Tsirelson's bound for a Bell operator with 4 + 4 observables

Hermitian operators Aᵢ on one system and Bⱼ on another all square to 1. Let E₀ be the least mean of H over all such operators and all states. Does the bound for numbers ±1 still hold?
  (a) H = A₁(B₁ + B₂ + 2B₃ + 2B₄) + A₂(B₁ + B₂ − B₃ + 3B₄) + A₃(2B₁ − 2B₂ + 2B₃ − 3B₄) + A₄(B₂ + B₃ + 3B₄)
  (b) H = A₁(2B₁ + 2B₂ + B₃ + B₄) + A₂(B₁ + B₂ + B₃ − B₄) + A₃(B₁ − 2B₂ + B₃ − 2B₄) + A₄(B₂ + B₃ + 2B₄)
  (c) H = A₁(3B₁ + 3B₂ + 3B₃ + 3B₄) + A₂(B₁ − 2B₂ − B₃ + 3B₄) + A₃(B₁ + 3B₂ + 2B₃ + 2B₄) + A₄(2B₂ + 3B₃ − 2B₄)

Bounds are rounded outwards (lower ones down, upper ones up). Percentages come from the rounded numbers as printed.

(a) Write H = Σ AᵢCᵢ. With numbers ±1, the best A's give −Σ|Cᵢ|, and B₁ = 1 loses nothing. The signs of the B's give Σ|Cᵢ| = 16 for ++++, 10 for +++−, 16 for ++−+, 6 for ++−−, 12 for +−++, 16 for +−+−, 6 for +−−+, 16 for +−−−. So classically H ≥ −16.

For operators, with braces for anticommutators,
  C₁² = 10 + {B₁, B₂} + 2{B₁, B₃} + 2{B₁, B₄} + 2{B₂, B₃} + 2{B₂, B₄} + 4{B₃, B₄}
  C₂² = 12 + {B₁, B₂} − {B₁, B₃} + 3{B₁, B₄} − {B₂, B₃} + 3{B₂, B₄} − 3{B₃, B₄}
  C₃² = 21 − 4{B₁, B₂} + 4{B₁, B₃} − 6{B₁, B₄} − 4{B₂, B₃} + 6{B₂, B₄} − 6{B₃, B₄}
  C₄² = 11 + {B₂, B₃} + 3{B₂, B₄} + 3{B₃, B₄}
Weights are chosen roughly in proportion to 1/√⟨Cᵢ²⟩ at a numerical minimum of ⟨H⟩. The anticommutators cancel or fit into squares: W = 3C₁² + 3C₂² + 2C₃² + 3C₄² = 141 − 2{B₁, B₂} + 11{B₁, B₃} + 3{B₁, B₄} − 2{B₂, B₃} + 36{B₂, B₄} = 237 − [(3/11)(−B₁ − 12B₂ + 11B₄)² + (1/22)(−7B₁ + 4B₂ + 11B₃)² + (15/2)(B₁ − B₃)²] ≤ 237. As ⟨AᵢCᵢ⟩² ≤ ⟨Cᵢ²⟩, Cauchy–Schwarz gives ⟨H⟩² ≤ (1/3 + 1/3 + 1/2 + 1/3)·237 = 711/2, and E₀ ≥ −3√158/2 ≥ −18.8548.

In a singlet, spin components along unit vectors a and b have the mean product −a·b, so an Aᵢ along Cᵢ gives minus its length. With Pauli matrices Z and X, take B₁ = Z, B₂ = X, B₃ = Z, B₄ = X. Then
  C₁ = 3Z + 3X, of length 3√2
  C₂ = 4X, of length 4
  C₃ = 4Z − 5X, of length √41
  C₄ = Z + 4X, of length √17
and ⟨H⟩ = −4 − 3√2 − √17 − √41 ≤ −18.7688, which breaks the classical bound.

Hence −18.8548 ≤ E₀ ≤ −18.7688, a gap of 3.1% of the trial state's violation of the classical bound (18.7688 − 16 = 2.7688).

(b) The signs of the B's give Σ|Cᵢ| = 14 for ++++, 10 for +++−, 10 for ++−+, 6 for ++−−, 6 for +−++, 10 for +−+−, 2 for +−−+, 10 for +−−−. So classically H ≥ −14.

For operators,
  C₁² = 10 + 4{B₁, B₂} + 2{B₁, B₃} + 2{B₁, B₄} + 2{B₂, B₃} + 2{B₂, B₄} + {B₃, B₄}
  C₂² = 4 + {B₁, B₂} + {B₁, B₃} − {B₁, B₄} + {B₂, B₃} − {B₂, B₄} − {B₃, B₄}
  C₃² = 10 − 2{B₁, B₂} + {B₁, B₃} − 2{B₁, B₄} − 2{B₂, B₃} + 4{B₂, B₄} − 2{B₃, B₄}
  C₄² = 6 + {B₂, B₃} + 2{B₂, B₄} + 2{B₃, B₄}
Then W = 2C₁² + 4C₂² + 3C₃² + 3C₄² = 84 + 6{B₁, B₂} + 11{B₁, B₃} − 6{B₁, B₄} + 5{B₂, B₃} + 18{B₂, B₄} − 2{B₃, B₄} = 150 − [(2/7)(3B₁ − 9B₂ + B₃ + 7B₄)² + (1/91)(12B₁ + 13B₂ − 17B₃)² + (5/299)(23B₁ − 25B₃)² + (2/23)B₃²] ≤ 150. So ⟨H⟩² ≤ (1/2 + 1/4 + 1/3 + 1/3)·150 = 425/2, and E₀ ≥ −5√34/2 ≥ −14.5774.

Take B₁ = Z, B₂ = (3/5)Z + (4/5)X, B₃ = Z, B₄ = X. Then
  C₁ = (21/5)Z + (13/5)X, of length √610/5
  C₂ = (13/5)Z − (1/5)X, of length √170/5
  C₃ = (4/5)Z − (18/5)X, of length 2√85/5
  C₄ = (8/5)Z + (14/5)X, of length 2√65/5
and ⟨H⟩ ≤ −14.4600, which breaks the classical bound.

Hence −14.5774 ≤ E₀ ≤ −14.4600, a gap of 26% of the trial state's violation of the classical bound (14.46 − 14 = 0.46).

(c) The signs of the B's give Σ|Cᵢ| = 24 for ++++, 22 for +++−, 16 for ++−+, 4 for ++−−, 14 for +−++, 6 for +−+−, 16 for +−−+, 16 for +−−−. So classically H ≥ −24.

For operators,
  C₁² = 36 + 9{B₁, B₂} + 9{B₁, B₃} + 9{B₁, B₄} + 9{B₂, B₃} + 9{B₂, B₄} + 9{B₃, B₄}
  C₂² = 15 − 2{B₁, B₂} − {B₁, B₃} + 3{B₁, B₄} + 2{B₂, B₃} − 6{B₂, B₄} − 3{B₃, B₄}
  C₃² = 18 + 3{B₁, B₂} + 2{B₁, B₃} + 2{B₁, B₄} + 6{B₂, B₃} + 6{B₂, B₄} + 4{B₃, B₄}
  C₄² = 17 + 6{B₂, B₃} − 4{B₂, B₄} − 6{B₃, B₄}
Then W = 2C₁² + 5C₂² + 3C₃² + 4C₄² = 269 + 17{B₁, B₂} + 19{B₁, B₃} + 39{B₁, B₄} + 70{B₂, B₃} − 10{B₂, B₄} − 9{B₃, B₄} = 522 − [(1/21)(−39B₁ + 10B₂ + 9B₃ + 21B₄)² + (1/28)(4B₁ + 11B₂ − 16B₃)² + 68(−B₂ + B₃)² + (11/12)B₂²] ≤ 522. So ⟨H⟩² ≤ (1/2 + 1/5 + 1/3 + 1/4)·522 = 6699/10, and E₀ ≥ −25.8825.

Take B₁ = Z, B₂ = (4/5)Z + (3/5)X, B₃ = (4/5)Z + (3/5)X, B₄ = (4/5)Z − (3/5)X. Then
  C₁ = (51/5)Z + (9/5)X, of length 3√298/5
  C₂ = Z − (18/5)X, of length √349/5
  C₃ = (33/5)Z + (9/5)X, of length 3√130/5
  C₄ = (12/5)Z + (21/5)X, of length 3√65/5
and ⟨H⟩ ≤ −25.7723, which breaks the classical bound.

Hence −25.8825 ≤ E₀ ≤ −25.7723, a gap of 6.2% of the trial state's violation of the classical bound (25.7723 − 24 = 1.7723).